Two proposed lower bounds for masses 3, 1 and ∞ and charges −1, −3/4 and 12

In the 3D continuum (ħ = 1), three particles with masses 3, 1 and ∞ and charges −1, −3/4 and 12 have
H = p₁²/6 + p₂²/2 + 3/(4r₁₂) − 12/r₁₃ − 9/r₂₃.
E is the bottom of the spectrum, with particle 3 fixed.
Test these claims.
(a) In the bare ground state ⟨r₁₂⟩ ≤ 0.1733, so Cauchy–Schwarz bounds 3/(4r₁₂) by (3/4)/0.1733 times its projector, and E ≥ −513/2 + (3/4)/0.1733.
(b) Particle 1 has at least −216, and screens particle 2's attraction from 9 to 33/4, so E ≥ −216 − 1·(33/4)²/2.

Final and intermediate bounds are rounded outwards (lower ones down, upper ones up) unless marked otherwise, with their coefficients rounded in the safe direction. Gaps come from the printed bounds.

1. A trial state. Any state's mean energy bounds E from above. Put r₁₂ = x + y, r₁₃ = x + z, r₂₃ = y + z, with volume r₁₂r₁₃r₂₃ dx dy dz. For the weight exp(−αx − βy − γz), let Π = αβγ. In units of 1/Π³, the overlap (the integral of 1) is 2(α + β + γ)(αβ + αγ + βγ) − 4Π, and the integral of 1/r₁₂ is 2α²β² + (α + β + γ)Π. By parts, ψ = e^(−F) has ⟨p²⟩ = ⟨∇²F⟩/2. Take ψ = exp(−13r₁₃/2 − 3r₂₃/2).
ψ² has (α, β, γ) = (13, 3, 16), Π = 624 and overlap 2·32·295 − 4·624 = 16384. 1/r₁₂ gives 2·39² + 19968 = 23010, 1/r₁₃ gives 2·208² + 19968 = 106496 and 1/r₂₃ gives 2·48² + 19968 = 24576.
Then p₁² gives (13/2)·106496 = 692224 and p₂² gives (3/2)·24576 = 36864. The kinetic energy is (1/6)·692224 + (1/2)·36864 = 401408/3 and the net attraction is −(3/4)·23010 + 12·106496 + 9·24576 = 2963757/2.
Multiplying the exponents by λ gives ⟨H⟩ ≤ 8.16667λ² − 90.4466λ. At λ ≈ 5.538, E ≤ −90.4466²/(4·8.16667) ≤ −250.42.

2. A bound that holds. Without 3/(4r₁₂) the ground state is exp(−36r₁₃ − 9r₂₃), at −216 − 81/2 = −513/2, and the next level is 243/8 higher. The bare ground state has ⟨r₁₂⟩ = 3/72 + 3/18 − (3·36² + 7·36·9 + 3·9²)/(2·45³) ≤ 0.1733, so by Cauchy–Schwarz 3/(4r₁₂) is at least (3/4)/0.1733 times its projector. That lifts this one state and leaves the next level where it is.
E ≥ −513/2 + min((3/4)/0.1733, 243/8) ≥ −252.18.

3. The claims.
(a) comes to −252.18 (rounded down), and is sound. States orthogonal to the bare one get no repulsion from the projector, and start 243/8 higher, which is at least (3/4)/0.1733 ≈ 4.328.
(b) comes to −250.04 (rounded down), and is false: the trial state lies at least 0.38 below it. By Newton's theorem 3/(4r₂₃) is the most that a spherical cloud can repel, so this is an upper bound.

Result: −252.18 ≤ E ≤ −250.42. Relative to the trial state's total binding, 250.42, the gaps are 0.70% (Bazley) and 0.70% (claim (a)).